Two-sided bounds on the three lowest P° levels of charges −2/3, −1, +4 with masses 4, 1, ∞

Particles 1, 2 and 3 have charges −2/3, −1, +4 and masses 4, 1, ∞, and move in continuous space. With ħ = 1,
H = p₁²/8 + p₂²/2 − 8/(3r₁) − 4/r₂ + 2/(3r₁₂),
where r₁ and r₂ are measured from particle 3.
The P° sector has L = 1 and odd parity. Its continuum starts at E∞ = −128/9, the 1s energy of the pair (1, 3). Enclose its lowest levels E₁ ≤ E₂ ≤ E₃, relative to the binding energies Bₖ = E∞ − Eₖ.

Bounds and the final ranges are rounded outwards (lower ends down, upper ends up). Gaps, shortfalls and percentages in the text come from the printed numbers, unless stated otherwise.

Dropping the repulsion. Removing the positive term 2/(3r₁₂) lowers every level and leaves the hydrogenic energies −128/(9n₁²) − 8/n₂², of which those with both particles above 1s lie in the continuum. So E₁ ≥ −16.2223 (1s2p), E₂ ≥ −15.1112 (1s3p), E₃ ≥ −14.7223 (1s4p) and E₄ ≥ −14.5423 (1s5p). Particle 1's orbital is named first. The radial functions begin 1s ∝ exp(−(32/3)r₁), 2p ∝ r₂ exp(−2r₂), 3p ∝ r₂(1 − (2/3)r₂) exp(−(4/3)r₂), 4p ∝ r₂(1 − r₂ + 0.2r₂²) exp(−r₂) and 5p ∝ r₂(1 − 1.2r₂ + 0.384r₂² − 0.0341r₂³) exp(−0.8r₂).

Bazley's projection. Part of the repulsion can be put back: summed over the lowest j of these states, Cauchy–Schwarz gives 1/r₁₂ ≥ Σ |m⟩(D⁻¹)ₘₙ⟨n| with Dₘₙ = ⟨m|r₁₂|n⟩. For 1s2p, 1s3p, 1s4p and 1s5p,
D ≈ [1.26, −0.440, −0.184, −0.111; −0.440, 3.13, −0.939, −0.384; −0.184, −0.939, 5.75, −1.59; −0.111, −0.384, −1.59, 9.13],
(2/3)D⁻¹ ≈ [0.569, 0.0936, 0.0383, 0.0175; 0.0936, 0.243, 0.0481, 0.0197; 0.0383, 0.0481, 0.132, 0.0255; 0.0175, 0.0197, 0.0255, 0.0785],
whose diagonal keeps 85%, 82%, 80% and 73% of their mean repulsions 0.666, 0.296, 0.166 and 0.107. Adding such a matrix, unrounded, to the j energies and diagonalizing gives the bounds below, for some of the j tried. States left out keep their energies, and are named in brackets where they set a bound.
j | up to | E₁ ≥ | E₂ ≥ | E₃ ≥ | E₄ ≥
1 | 1s2p | −15.6927 | −15.1112 (1s3p) | −14.7223 (1s4p) | −14.5423 (1s5p)
2 | 1s3p | −15.6731 | −14.8793 | −14.7223 (1s4p) | −14.5423 (1s5p)
3 | 1s4p | −15.6674 | −14.8704 | −14.5903 | −14.5423 (1s5p)
4 | 1s5p | −15.6649 | −14.8675 | −14.5864 | −14.4558
5 | 1s6p | −15.6636 | −14.8661 | −14.5849 | −14.4546
14 | 1s15p | −15.6609 | −14.8636 | −14.5827 | −14.4525

Temple and Lehmann. Take the bound on E₄, rounded down, as ρ = −14.453. No level lies between E₃ and ρ, so (H − E₃)(H + 14.453) ≥ 0. Any ψ with ⟨H⟩ < −14.453 and variance σ² then gives E₃ ≥ ⟨H⟩ − σ²/(−14.453 − ⟨H⟩). Temple's bound uses the third Rayleigh–Ritz function, and Lehmann's the function that maximizes the right-hand side, among
ψ = [w₂P(Ω) + w₁P(Ω − 2)] exp(−10.7r₁ − 0.83r₂) + [w₂P(Ω − 2) + w₁P(Ω − 3)] exp(−10.7r₁ − 3r₂) + [w₂P(Ω − 1) + w₁P(Ω − 2)] exp(−12r₁ − 12r₂),
where wⱼ = xⱼ + iyⱼ, and each P(n) is any polynomial of degree n in r₁, r₂, r₁₂ (absent for n < 0). For φ = w₂ exp(−10.7r₁ − 0.83r₂), with θᵢ the angle at particle i,
Hφ/φ ≈ −14.6557 + 0.00833/r₁ − 2.34/r₂ + 2/(3r₁₂),
[H, r₁₂]φ/φ ≈ −2.25/r₁₂ + 2.675 cos θ₁ + 0.83 cos θ₂ + w₁/(w₂r₁₂),
so a factor 1 + (8/15)r₁₂ cancels φ's pole at r₁₂ = 0. The table gives the Ritz upper bound, that function's variance, the two lower bounds, and the gap from Lehmann to Ritz.
Ω | terms | Ritz | σ² | Temple | Lehmann | gap/B₃ | seconds
1 | 5 | −0.73 | 69.9 | – | – | – | 0.01
2 | 17 | −14.569 | 0.00920 | −14.649 | −14.633 | 0.18 | 0.04
3 | 43 | −14.5696 | 8.87e-4 | −14.5773 | −14.5730 | 0.0098 | 0.1
4 | 89 | −14.569619 | 5.55e-5 | −14.57010 | −14.56983 | 6.1e-4 | 0.3
5 | 161 | −14.5696202 | 3.95e-6 | −14.569655 | −14.569634 | 4.0e-5 | 1
6 | 265 | −14.56962027 | 3.61e-7 | −14.5696234 | −14.5696217 | 4.1e-6 | 4
Up to Ω = 1 the Ritz value exceeds −14.453, so no lower bound is given. Interval arithmetic certifies −14.5696217 ≤ E₃ ≤ −14.56962027, and the upper bound gives the scale B₃ ≈ 0.3474.

A certificate of 10 terms:
ψ = (1 − 0.845r₂ + 0.0339r₁ + 0.142r₂² − 0.0284r₁r₂ + 0.0103r₁r₂r₁₂ − 0.0055r₁r₁₂²) w₂ exp(−10.7r₁ − 0.83r₂) + (0.175r₁₂) w₂ exp(−10.7r₁ − 3r₂) + (0.0731 + 3.92r₂r₁₂) w₂ exp(−12r₁ − 12r₂)
has ⟨H⟩ ≈ −14.56960 and σ² ≈ 8.72e-4. Subtracting 8.72e-4/0.1166 gives E₃ ≥ −14.5771, which is 0.022 B₃ short of the upper bound. Refitting without each term in turn, with unrounded coefficients, multiplies the shortfall by 29, 32, 3.0, 36, 5.1, 1.5, 1.1, 2.1, 1.2, 1.3.

Lehmann's bound on E₃ at Ω = 4, with other proved values of ρ, each rounded down, and its shortfall from the upper bound −14.56962027:
level that ρ bounds, and how | ρ | E₃ ≥ | shortfall/B₃
E₄, no repulsion | −14.5423 | −14.57050 | 0.0025
E₄, as above | −14.453 | −14.56983 | 6.0e-4
Lehmann's method can also skip a level. Bazley gives E₅ ≥ −14.382, and if (H − E)(H + 14.382) is negative on a two-dimensional space, then two levels lie in between, so E₃ > E. At Ω = 4 that gives E₃ ≥ −14.56975, and cuts the shortfall from 6.0e-4 to 3.7e-4 B₃.
Taking E∞ for ρ, as if no level lay between, would return −14.44, which exceeds the upper bound and is false.

Level 2. The lower bound on E₃, rounded down, now serves as ρ = −14.57, with
ψ = [w₂P(Ω) + w₁P(Ω − 2)] exp(−10.7r₁ − 1.4r₂) + [w₂P(Ω − 1) + w₁P(Ω − 2)] exp(−12r₁ − 12r₂). Its first term has Hφ/φ ≈ −15.291 + 0.00833/r₁ − 1.2/r₂ + 2/(3r₁₂).
Ω | terms | Ritz | σ² | Temple | Lehmann | gap/B₂ | seconds
1 | 5 | −14.759 | 0.246 | −16.1 | −15.52 | 1.2 | 0.01
2 | 16 | −14.834 | 0.0408 | −14.99 | −14.862 | 0.045 | 0.03
3 | 38 | −14.8396 | 0.00843 | −14.871 | −14.8440 | 0.0071 | 0.08
4 | 75 | −14.83989 | 0.00124 | −14.8445 | −14.84077 | 0.0014 | 0.3
5 | 131 | −14.839905 | 2.47e-4 | −14.84083 | −14.84006 | 2.5e-4 | 0.7
6 | 210 | −14.839906 | 3.33e-5 | −14.84003 | −14.839925 | 3.1e-5 | 2
At Ω = 2, by the unrounded values, Lehmann gives up about 0.0026 in ⟨H⟩ to cut σ² from 0.0408 to 0.00771. So −14.839925 ≤ E₂ ≤ −14.839906, and the upper bound gives the scale B₂ ≈ 0.6177.

A certificate of 9 terms:
ψ = (1 − 0.4r₂ + 0.046r₁₂ + 0.032r₁r₁₂ − 0.0095r₁₂² − 0.054r₂³ − 0.017r₁r₁₂²) w₂ exp(−10.7r₁ − 1.4r₂) + (−8.8r₂² + 6.9r₂r₁₂) w₂ exp(−12r₁ − 12r₂)
has ⟨H⟩ ≈ −14.8392 and σ² ≈ 0.00304. Subtracting 0.00304/0.2692 gives E₂ ≥ −14.851, which is 0.018 B₂ short of the upper bound. Refitted without each term in turn, the shortfall grows by factors of 19, 5.4, 1.3, 2.0, 1.2, 33, 3.0, 1.3, 1.4.

Where the slack in E₂ is. By quadrature, each range of the larger distance holds these shares of the Ritz function's probability and variance:
max(r₁, r₂) | probability at Ω = 4 | σ² at Ω = 2 | σ² at Ω = 4
below 0.05 | < 0.1% | 6.1% | 6.4%
0.05 to 0.4 | 0.4% | 68.8% | 77.6%
0.4 to 4 | 57.1% | 21.8% | 13.9%
4 to 9 | 42.4% | 3.3% | 2.0%
above 9 | 0.1% | < 0.1% | 0.1%

Level 1. The lower bound on E₂, rounded down, now serves as ρ = −14.84, with
ψ = [w₂P(Ω) + w₁P(Ω − 2)] exp(−10.7r₁ − 2.8r₂) + [w₂P(Ω − 1) + w₁P(Ω − 2)] exp(−12r₁ − 12r₂). Its first term has Hφ/φ ≈ −18.231 + 0.00833/r₁ + 1.6/r₂ + 2/(3r₁₂).
Ω | terms | Ritz | σ² | Temple | Lehmann | gap/B₁ | seconds
0 | 1 | −14.97 | 3.35 | −41 | −41 | 19 | 0.01
1 | 5 | −15.52 | 1.04 | −17.1 | −15.82 | 0.22 | 0.01
2 | 16 | −15.601 | 0.270 | −15.96 | −15.627 | 0.019 | 0.05
3 | 38 | −15.6111 | 0.04234 | −15.667 | −15.6135 | 0.0017 | 0.1
4 | 75 | −15.61221 | 0.00513 | −15.6189 | −15.61240 | 1.4e-4 | 0.3
5 | 131 | −15.612303 | 4.72e-4 | −15.61292 | −15.612319 | 1.2e-5 | 0.9
6 | 210 | −15.6123107 | 3.81e-5 | −15.612361 | −15.6123121 | 1.0e-6 | 2
At Ω = 2, by the unrounded values, Lehmann gives up about 0.012 in ⟨H⟩ to cut σ² from 0.270 to 0.0282. So −15.6123121 ≤ E₁ ≤ −15.6123107, and the upper bound gives the scale B₁ ≈ 1.390.

A certificate of 8 terms:
ψ = (1 + 1.4r₂ + 0.18r₁₂ + 0.13r₁r₁₂ + 0.69r₂³) w₂ exp(−10.7r₁ − 2.8r₂) + (−0.078 + 0.11r₁₂) w₁ exp(−10.7r₁ − 2.8r₂) + (0.11) w₂ exp(−12r₁ − 12r₂)
has ⟨H⟩ ≈ −15.60781 and σ² ≈ 0.00918. Subtracting 0.00918/0.76781 gives E₁ ≥ −15.6198, which is 0.0054 B₁ short of the upper bound. Refitted without each term in turn, the shortfall grows by factors of 59, 23, 2.3, 2.4, 27, 1.4, 1.4, 1.4.

Uncertified moments of three trial functions for E₁, where a cusp is the mean logarithmic slope of ψ at contact:
function | Ritz, Ω = 2 | Lehmann, Ω = 2 | Ritz, Ω = 6
⟨r₁⟩ | 0.1407 | 0.1406 | 0.1407
⟨r₂⟩ | 1.415 | 1.321 | 1.498
⟨r₁₂⟩ | 1.424 | 1.330 | 1.506
⟨1/r₁₂⟩ | 0.8603 | 0.9172 | 0.8319
cusp in r₁ (Kato's value: −32/3) | −10.66 | −10.67 | −10.67

Bazley's slack. At j = 14, with an eigenvector of about 0.992 1s2p − 0.12 1s3p − 0.035 1s4p − 0.017 1s5p + …, the bound E₁ ≥ −15.6609 falls short of the best upper bound by 0.035 B₁. By the unrounded bounds, adding the single state 2s2p recovers 0.055% of the shortfall, 2p2s 0.64%, 2s3p 0.0021%, 2p3s 0.012%, 2p3d 0.35% and 3s2p 0.0059%. These gains needn't add, and these states together recover 1.1%.

What follows. Far out, particle 2 feels −10/(3r), so B = 50/(9ν²) defines an effective quantum number ν. The last 3 columns show how far each lower bound falls short of the best upper one, divided by that level's scale.
k | Bₖ | ν | no repulsion | Bazley | Lehmann
1 | 1.3900884 to 1.3900899 | 1.99913 to 1.99914 | 0.44 | 0.035 | 1.0e-6
2 | 0.617683 to 0.617703 | 2.9989 to 2.9991 | 0.44 | 0.038 | 3.1e-5
3 | 0.34739804 to 0.34739948 | 3.9989 to 3.9990 | 0.44 | 0.038 | 4.1e-6